The first gap of a non-separable two-dimensional optical lattice, without searching the zone

An atom in the infinite continuum has H = −(∂x² + 0.75∂y²) + V, of period 2π in each coordinate, with

V = −1.5 C₁ − C₂ + 0.6 C₃ + 0.3 C₄
C₁ = cos x
C₂ = cos y
C₃ = cos x cos y
C₄ = cos 2x cos y

All quantities are dimensionless, and Eₙ(k) is the nth Bloch level. Bound Δ = min E₂(k) − max E₁(k).

Bounds are rounded outwards (lower ones down, upper ones up). Percentages and bounds on Δ come from the printed numbers.

First compare with separable potentials. For factors in [−1, 1], a product falls short of 1 by at most the sum of their shortfalls, and is at most the mean of their squares. Both bounds are exact at the origin:

−1 + cos x + cos y ≤ C₃ ≤ 1/2 + (1/4) cos 2x + (1/4) cos 2y
−1 + cos 2x + cos y ≤ C₄ ≤ 1/2 + (1/4) cos 4x + (1/4) cos 2y
V ≥ V₋ = −0.9 − 0.9 cos x + 0.3 cos 2x − 0.1 cos y
V ≤ V₊ = 0.45 − 1.5 cos x + 0.15 cos 2x + 0.075 cos 4x − cos y + 0.225 cos 2y

Their bands are sums of one-dimensional bands, whose edges are periodic or antiperiodic levels. Leaving out the constants:

axis | V₋: band 1 starts above | V₋: band 2 starts above | V₊: band 1 ends below
x | −0.284 | 0.494 | −0.658
y | −0.007 | 0.235 | −0.385

So E₁ ≤ 0.45 − 0.658 − 0.385 = −0.593 and, exciting along y, E₂ ≥ −0.9 − 0.284 + 0.235 = −0.949. These bounds overlap, so they don't decide whether there is a gap.

Next put walls at x, y = ±π. Every Bloch state is allowed by free (Neumann) walls, and every state within hard (Dirichlet) walls obeys any Bloch condition. So at all k, E₂ is at least the second free level N₂, and E₁ at most the first hard level D₁. The box's states separate by parity. Term by term V ≥ −(1.5×1 + 1×1 + 0.6×1 + 0.3×1) = −3.4, and subdividing the cell proves V ≥ v = −1.64.

The factor cosⁿ(x/2) vanishes on the walls, and has ⟨−∂x²⟩ = n²/(8n − 4) and ⟨cos hx⟩ = n!²/[(n − h)!(n + h)!]. The product with n = 2 and 2 has kinetic energy 1/3 + 1/4, and ⟨C₁⟩ = 2/3, ⟨C₂⟩ = 2/3, ⟨C₃⟩ = 4/9 and ⟨C₄⟩ = 1/9. So D₁ ≤ −0.783.

N₂ is the least of the second all-even free level and the other parities' lowest ones. To see how one is bounded, take the lowest that is odd only in y.

function | kinetic energy t | mean square
f₁ = sin(y/2) | 0.1875 | 1/2
f₂ = cos x sin(y/2) | 1.1875 | 1/4
f₃ = sin(3y/2) | 1.6875 | 1/2
f₄ = cos x sin(3y/2) | 2.6875 | 1/4
f₅ = cos 2x sin(y/2) | 4.1875 | 1/4
f₆ = cos 2x sin(3y/2) | 5.6875 | 1/4
f₇ = cos 3x sin(y/2) | 9.1875 | 1/4
f₈ = cos 3x sin(3y/2) | 10.6875 | 1/4

C₁f₁ = f₂
C₂f₁ = −(1/2) f₁ + (1/2) f₃
C₃f₁ = −(1/2) f₂ + (1/2) f₄
C₄f₁ = −(1/2) f₅ + (1/2) f₆
Vf₁ = 0.5 f₁ − 1.8 f₂ − 0.5 f₃ + 0.3 f₄ − 0.15 f₅ + 0.15 f₆
C₁f₂ = (1/2) f₁ + (1/2) f₅
C₂f₂ = −(1/2) f₂ + (1/2) f₄
C₃f₂ = −(1/4) f₁ + (1/4) f₃ − (1/4) f₅ + (1/4) f₆
C₄f₂ = −(1/4) f₂ + (1/4) f₄ − (1/4) f₇ + (1/4) f₈
Vf₂ = −0.9 f₁ + 0.425 f₂ + 0.15 f₃ − 0.425 f₄ − 0.9 f₅ + 0.15 f₆ − 0.075 f₇ + 0.075 f₈

Orthogonal to f₁ and f₂, H ≥ t + v ≥ 1.6875 − 1.64 = 0.0475. So E = −0.5 is a lower bound if the Schur complement of H − E on f₁ and f₂ is nonnegative. Each other function lowers that by at most the product of its couplings over t + v − E, which leaves 1/2 × [[a, b], [b, c]], with
a = 1.1875 − 0.25/0.5475 − 0.045/1.5475 − 0.01125/3.0475 − 0.01125/4.5475 ≥ 0.695
c = 1.05625 − 0.0225/0.5475 − 0.0903125/1.5475 − 0.405/3.0475 − 0.01125/4.5475 − 0.0028125/8.0475 − 0.0028125/9.5475 ≥ 0.82
|b| = |−0.9 + 0.075/0.5475 + 0.06375/1.5475 − 0.0675/3.0475 − 0.01125/4.5475| ≤ 0.747
As a > 0 and ac ≥ b², this level is at least −0.5. That is above the −0.949 from V₋.

In large bases of sines and cosines, Ritz's method and a Schur complement, with V ≥ −1.64 on the omitted functions, give:

walls | first function | its energy | lowest level | second level
free | 1 | 0 | [−0.885, −0.884] | [0.111, 0.112]
free | sin(y/2) | 0.6875 | [−0.33454, −0.33453] | –
free | sin(x/2) | 1 | [0.096, 0.097] | –
free | sin(x/2) sin(y/2) | 1.8375 | [1.092, 1.093] | –
hard | cos(x/2) cos(y/2) | −0.6625 | [−0.81252, −0.81251] | –

So N₂ ≥ −0.33454, from the sin(y/2) level, D₁ ≤ −0.81251, and Δ ≥ 0.47797. Conversely, E₂ ≤ −0.33453 at k = (0, 1/2) and E₁ ≥ −0.81252 at (1/2, 1/2), so Δ ≤ 0.47799. Reflected in the walls, a box's states are Bloch states, and here the walls lose nothing within the precision. Smaller bases, with at least one function for each level, fall short of that upper bound on Δ as follows.

kinetic energy up to | free functions | N₂ ≥ | D₁ ≤ | Δ ≥ | relative shortfall | time
1 | 7 | −1.35 | −0.66 | −0.69 | 244% | 0.1 s
2.5 | 13 | −0.424 | −0.810 | 0.386 | 19% | 61 ms
5 | 24 | −0.3353 | −0.8110 | 0.4757 | 0.48% | 35 ms
10 | 44 | −0.33459 | −0.81244 | 0.47785 | 0.029% | 27 ms
20 | 82 | −0.33454 | −0.81251 | 0.47797 | 0.0042% | 47 ms

Moving one pair of walls to 0 and 2π gives N₂ ≥ −0.858 and D₁ ≤ 0.107 for x; N₂ ≥ −0.843 and D₁ ≤ −0.324 for y. Each of these fails to separate the bands.